The saturation field of the Kondo lattice model on the diamond chain with flux π

Spin-½ electrons move on an infinite one-dimensional lattice with sites A, B and C in each cell. Each site i also has a localized spin ½, labelled i′. Each cell's bonds, with the far end's cell offset in brackets, are A–B, A–C, B–A(1), with t = 1; C–A(1), with t = −1. Coordination numbers are 4 for A, and 2 for B and C.

  H = −Σ_bonds t T_ij + Σ_sites J_K S_i·S_i′,

with T_ij = Σ_σ (c†_iσ c_jσ + h.c.) and S_i the spin at i. Here J_K = 1.5. There is n = 1 electron per site. A field adds −ω times the total Sᶻ. What is the least ω = ω_c at which the state with all spins up is a ground state?

Bounds are rounded outwards (lower ones down, upper ones up), and Lanczos's values of Δ up. Percentages come from the printed bounds.

A lower bound on ω_c. The polarized state cannot hop, and is an eigenstate of H with energy 0.375 per site. If one flipped spin changes H by Δ, a dilute gas of them wins for ω < −Δ. Apply 2 S⁻_A − S⁻_B − S⁻_C, summed over the cells R with phase exp(ikR) at k = 0. Lanczos's recursion from this state has the diagonal elements −0.75, −0.75, −0.75, −0.75 and squared couplings 12.5625, 256/67, 12/67. Two vectors give Δ = −0.75 − √(0 + 12.5625) ≤ −4.2943, and further ones −4.7976 and −4.8028.
A larger basis has every configuration, up to translation, that H reaches in a few steps from a flip within one site. With 116 of them, the lowest Δ is about −4.803 at k = 0, −4.802 at π/6, −4.799 at π/3, −4.794 at π/2, −4.790 at 2π/3, −4.787 at 5π/6 and −4.786 at π. At k = 0 the proved bounds are:
steps | configurations | ω_c is at least
1 | 14 | 4.2943
2 | 26 | 4.8028
Going on to 116 configurations adds nothing at this precision.
The flip can also fall apart. A hole at k = 0 changes H by at most −2.3750, and a distant down electron at k = 0 by at most −2.3750, so ω_c ≥ 4.75, which is no better.

An upper bound. Spread the terms of one cell of H − ωSᶻ over equivalent places in a cluster operator h. The whole is then a positive sum of symmetric copies of h, so if all spins up is lowest in each, it is an exact ground state. The table has the least ω for which this was proved, with each type of term's total shared equally and with the shares optimized. The equivalent sites are B ~ C. Symmetries may change signs of c, so within a type a hopping on a bond of opposite t counts with a minus sign. Sites are named by position, so B1 is site B of cell 1.
row | sites | bonds | equal weights | optimized | excess over 4.8028 | seconds
(a) | A0 B0 | 1 | 6.457 | 6.457 | 34% | <0.1
(b) | A0 B0 C0 | 2 | 6.445 | 6.445 | 34% | <0.1
(c) | A0 B0 A1 | 2 | 6.437 | 6.437 | 34% | 0.1
(d) | A0 B0 C0 A1 | 4 | 4.820 | 4.820 | 0.36% | 0.4

Row (a), with sites numbered from 1 as listed, has bonds 12. At ω = 6.46, take
  h = −4 T_12 + 1.5 S_1·S_1′ + 3 S_2·S_2′ − 6.46 Sᶻ_1 − 6.46 Sᶻ_1′ − 12.92 Sᶻ_2 − 12.92 Sᶻ_2′.
All spins up has −18.255. With Sᶻ lower by ½, 1, 3/2, … the lowest levels exceed that by about 0.04, 0.005, 6.16, 6.71, 15.31, 18.95, 28.97, 38.76. So ω_c ≤ 6.46. The table's 6.457 has a separate certificate, not shown, with less rounded coefficients.

Row (d) has bonds 12 13 24 34. At ω = 4.82, take
  h = −T_12 − T_13 − T_24 + T_34 + 0.75 S_1·S_1′ + 0.75 S_4·S_4′ + 1.5 S_2·S_2′ + 1.5 S_3·S_3′ − 2.41 Sᶻ_1 − 2.41 Sᶻ_4 − 2.41 Sᶻ_1′ − 2.41 Sᶻ_4′ − 4.82 Sᶻ_2 − 4.82 Sᶻ_3 − 4.82 Sᶻ_2′ − 4.82 Sᶻ_3′.
All spins up has −13.335. The levels exceed that by about 0.02, 0.0002, 0.02, 0.0009, 2.24, 2.53, 4.77, 5.06, 8.08, 9.50, 12.52, 13.94, 17.76, 21.43, 25.25, 28.92. So ω_c ≤ 4.82.

Result: 4.8028 ≤ ω_c ≤ 4.82. So no larger complex can lie more than 0.0172 per flip below the best of the trial states. The upper bound comes from row (d), as worked above.